Free energy of a spin-3/2 Heisenberg cluster of six sites

Quantum spins a, b, c, d, e, f of size 3/2 have H = ΣJ S·S′ = a·b + a·d + a·e + a·f + 3 (b·c + c·d + c·f + d·e). With ħ and Boltzmann's constant 1, bound F = −T ln Z at T = 10.

Bounds are rounded outwards (lower ones down, upper ones up), and the gaps between them come from the printed numbers.

There are 4⁶ = 4096 states. With X = S(S + 1) = 15/4, the means mₙ of Hⁿ over them are m₁ = 0, m₂ = ΣJ²XX′/3 = (4×(15/4)² + 4×9×(15/4)²)/3 = 375/2 and, with one triangle, ade, m₃ = (2/3)ΣΠ(JX) − ΣJ³XX′/6 = (2/3)(10125/64) − 1575/6 = −5025/32. Exact integer traces give the next ones as 3049755/32, −24791925/128, 9258473625/128, −61358842545/256.

Adding angular momenta, a·(b + d + e + f) ≥ −21/2, 3 c·(b + f) ≥ −18 and 3 d·(c + e) ≥ −18, so H ≥ −93/2. Parallel spins give the ceiling 36.

Z/4096 is the mean over the spectrum of φ(x) = exp(−(1/10)x), whose derivatives alternate in sign. A Gauss, Radau or Lobatto rule replaces the spectrum by a few weighted nodes with the same first K moments. It fixes none, one or both of those two ends as nodes, and the others are the roots of an orthogonal polynomial. By Hermite's remainder it overestimates Z if it has a node at −93/2, and otherwise underestimates it.
K = 2: Radau gives (250/3133) φ(−93/2) + 0.9202 φ(125/31) ≈ 8.345 + 0.615, so F ≥ −105.106.
   Radau gives (864/989) φ(−125/24) + (125/989) φ(36) ≈ 1.4707 + 0.0035, so F ≤ −87.058.
K = 3: Lobatto gives 0.038446 φ(−93/2) + 0.88203 φ(−1.2188) + 0.07952 φ(36) ≈ 4.0209 + 0.9964 + 0.0022, so F ≥ −99.311.
   Gauss, from the roots of 80x² + 67x − 15000, gives 0.48472 φ(−14.118) + 0.51528 φ(13.281) ≈ 1.9890 + 0.1365, so F ≤ −90.717.
K = 4: Radau, from the roots of x² − 6.85141x − 156.496, gives 0.0133387 φ(−93/2) + 0.59972 φ(−9.5447) + 0.38694 φ(16.40) ≈ 1.3950 + 1.5576 + 0.0751, so F ≥ −94.256.
   Radau, from the roots of x² + 10.95762x − 134.7910, gives 0.324408 φ(−18.3166) + 0.641710 φ(7.35896) + 0.0338816 φ(36) ≈ 2.026 + 0.307 + 0.001, so F ≤ −91.653.
K = 5: Lobatto, from the roots of x² + 3.67635x − 143.665, gives 0.0068606 φ(−93/2) + 0.43386 φ(−13.964) + 0.5350 φ(10.29) + 0.02425 φ(36) ≈ 0.7175 + 1.7531 + 0.1912 + 0.0007, so F ≥ −92.971.
   Gauss, from the roots of x³ + 1.407x² − 507.1x − 106.7, gives 0.17706 φ(−23.131) + 0.6302 φ(−0.2103) + 0.19276 φ(21.93) ≈ 1.7893 + 0.6436 + 0.0215, so F ≤ −92.156.
K = 6: Radau, from the roots of x³ − 8.9392x² − 436.23x + 1512.4, gives 0.0032705 φ(−93/2) + 0.27095 φ(−18.705) + 0.5921 φ(3.325) + 0.1337 φ(24.32) ≈ 0.3420 + 1.7589 + 0.4246 + 0.0117, so F ≥ −92.489.
   Radau, from the roots of x³ + 16.3656x² − 343.201x − 2123.05, gives 0.107631 φ(−26.3362) + 0.53969 φ(−5.2844) + 0.3379 φ(15.25) + 0.01477 φ(36) ≈ 1.4987 + 0.9155 + 0.0735 + 0.0004, so F ≤ −92.292.

Twenty traces took 17 s. Gaps are relative to −T ln 4096 − F, which is 9.17 at the last row's midpoint, and K = 11 is skipped.
K | F ≥ | F ≤ | gap
6 | −92.489 | −92.292 | 2.1%
7 | −92.382 | −92.336 | 0.50%
8 | −92.3563 | −92.3467 | 0.10%
9 | −92.3508 | −92.3490 | 0.020%
10 | −92.34985 | −92.34953 | 0.0035%
12 | −92.3496315 | −92.3496244 | 7.7×10⁻⁵%
For the lower bound at K = 6, the bond-by-bond floor −60 gives −92.644, and the floor −40.05 from a certified diagonalization gives −92.433.

The susceptibility has χT = tr M²e^(−H/T)/Z, with M = ΣSᶻ. The same rules bound that trace, on the spectrum weighted by M², and it is divided by the opposite bound on Z. The mean of M² over all states is ΣX/3 = 15/2, that of M²H is (2/9)ΣJXX′ = 50, and higher powers of H give 28625/16, 1756235/64, 33496075/32, 5537308085/256. With K = 12:
T | F ≥ | F ≤ | χT ≥ | χT ≤
40 | −335.064 | −335.063 | 6.367 | 6.368
20 | −171.052 | −171.051 | 5.453 | 5.454
10 | −92.350 | −92.349 | 4.146 | 4.147
5 | −58.084 | −58.076 | 2.715 | 2.724
5/2 | −46.28 | −45.53 | 1.10 | 2.38